Three lower bounds compared for a quartic single well

(a) A particle on the line has H = −d²/dx² + V with V = x⁴ − x² − 2x (ħ²/2m = 1). E₀ is its lowest energy. Bound E₀ by a solvable potential, by a factorization and by Temple's inequality.
(b) As in (a), with V = x⁴ − x² − 4x.

Bounds are rounded outwards (lower ones down, upper ones up). Gaps, percentages and ratios of misses come from the rounded numbers as printed.

(a) The harmonic potential V₀ = x² − 2x has levels eₙ = (2n + 1) − 1. Since
  V − V₀ + 1 = x⁴ − 2x² + 1 = (x² − 1)² ≥ 0
min–max gives E₀ ≥ −1.

For real W(x), integrating ‖ψ′ + Wψ‖² by parts gives H = A†A + U, with A = d/dx + W and U = V + W′ − W². As A†A ≥ 0, E₀ ≥ inf U, and a number lies under U if the difference can be written with no negative term. With W = bx² + a, U = (1 − b²)x⁴ − (2ab + 1)x² + (2b − 2)x − a², and inf U is largest near a = −0.500 and b = 1.00. For W = x² − 1/2,
  W′ = 2x and W² = x⁴ − x² + 1/4
  U = −1/4
so E₀ ≥ −1/4 = −0.25.

Let E₁ be the next level. The harmonic potential V₀ = 16x²/9 − 16x/9 has levels eₙ = (4/3)(2n + 1) − 4/9. Since
  V − V₀ + 9/4 = x⁴ − 25x²/9 − 2x/9 + 9/4 = (x² − 17/12)² + (1/18)(x − 2)² + 1/48 ≥ 0
min–max gives E₁ ≥ 32/9 − 9/4 = 47/36 > 5/4. If E₁ ≥ ρ, then (H − E₀)(H − ρ) ≥ 0, so a state of mean energy η < ρ and variance σ² gives Temple's bounds η − σ²/(ρ − η) ≤ E₀ ≤ η.

For ψ = φ = e^(−(x − 3/4)²), Hψ = (x⁴ − 5x² + 4x − 1/4)φ. Averaging over the normalized φ², x is Gaussian with mean 3/4 and variance 1/4, so ⟨x⟩ = 3/4, ⟨x²⟩ = 13/16, ⟨x³⟩ = 63/64, ⟨x⁴⟩ = 345/256, ⟨x⁵⟩ = 2043/1024, ⟨x⁶⟩ = 13029/4096 and ⟨x⁸⟩ = 629169/65536. Then
  (ψ, Hψ) = ⟨x⁴ − 5x² + 4x − 1/4⟩ = 345/256 − 65/16 + 3 − 1/4 = 9/256
  ‖Hψ‖² = ⟨x⁸ − 10x⁶ + 8x⁵ + 49x⁴/2 − 40x³ + 37x²/2 − 2x + 1/16⟩ = 629169/65536 − 65145/2048 + 2043/128 + 16905/512 − 315/8 + 481/32 − 3/2 + 1/16 = 64785/65536
so η = 9/256 and σ² = 64785/65536 − (9/256)² = 1011/1024. Thus E₀ ≥ 9/256 − (1011/1024)/(5/4 − 9/256) > −0.778.

So −0.250 ≤ E₀ ≤ 0.036, a gap of 15% of the zero-point energy (1.94). Numerically (uncertified) E₀ ≈ −0.0649. On the same scale the lower bounds −1.000, −0.250 and −0.778 miss it by 48%, 9.5% and 37%, and the upper by 5.2%. Here the factorization comes 0.7131/0.1851 ≈ 3.9 times closer than Temple's inequality.

(b) The harmonic potential V₀ = 16x²/9 − 32x/9 has levels eₙ = (4/3)(2n + 1) − 16/9. Since
  V − V₀ + 5/2 = x⁴ − 25x²/9 − 4x/9 + 5/2 = (x² − 3/2)² + (2/9)(x − 1)² + 1/36 ≥ 0
min–max gives E₀ ≥ −4/9 − 5/2 = −53/18.

With W = bx² + a, U = (1 − b²)x⁴ − (2ab + 1)x² + (2b − 4)x − a², and inf U is largest near a = −1.00 and b = 1.00. For W = x² − 1,
  W′ = 2x and W² = x⁴ − 2x² + 1
  U = x² − 2x − 1
  U + 2 = x² − 2x + 1 = (x − 1)² ≥ 0
so E₀ ≥ −2.

The harmonic potential V₀ = 49x²/25 − 98x/25 has levels eₙ = (7/5)(2n + 1) − 49/25. Since
  V − V₀ + 7/3 = x⁴ − 74x²/25 − 2x/25 + 7/3 = (x² − 3/2)² + (1/25)(x − 1)² + 13/300 ≥ 0
min–max gives E₁ ≥ 56/25 − 7/3 = −7/75 > −1/5.

For ψ = φ = e^(−3(x − 1)²/2), (H + 2)ψ = (x⁴ − 10x² + 14x − 4)φ. Averaging over the normalized φ², x is Gaussian with mean 1 and variance 1/6, so ⟨x⟩ = 1, ⟨x²⟩ = 7/6, ⟨x³⟩ = 3/2, ⟨x⁴⟩ = 25/12, ⟨x⁵⟩ = 37/12, ⟨x⁶⟩ = 347/72 and ⟨x⁸⟩ = 5843/432. Then
  (ψ, (H + 2)ψ) = ⟨x⁴ − 10x² + 14x − 4⟩ = 25/12 − 35/3 + 14 − 4 = 5/12
  ‖(H + 2)ψ‖² = ⟨x⁸ − 20x⁶ + 28x⁵ + 92x⁴ − 280x³ + 276x² − 112x + 16⟩ = 5843/432 − 1735/18 + 259/3 + 575/3 − 420 + 322 − 112 + 16 = 491/432
so η = −2 + 5/12 = −19/12 and σ² = 491/432 − (5/12)² = 26/27. Thus E₀ ≥ −19/12 − (26/27)/(−1/5 + 19/12) = −6811/2988 > −2.28.

So −2.00 ≤ E₀ ≤ −1.58, a gap of 17% of the zero-point energy (2.48). Numerically (uncertified) E₀ ≈ −1.696. On the same scale the lower bounds −2.95, −2.00 and −2.28 miss it by 51%, 12% and 24%, and the upper by 4.7%. Here the factorization comes 0.584/0.304 ≈ 1.9 times closer than Temple's inequality.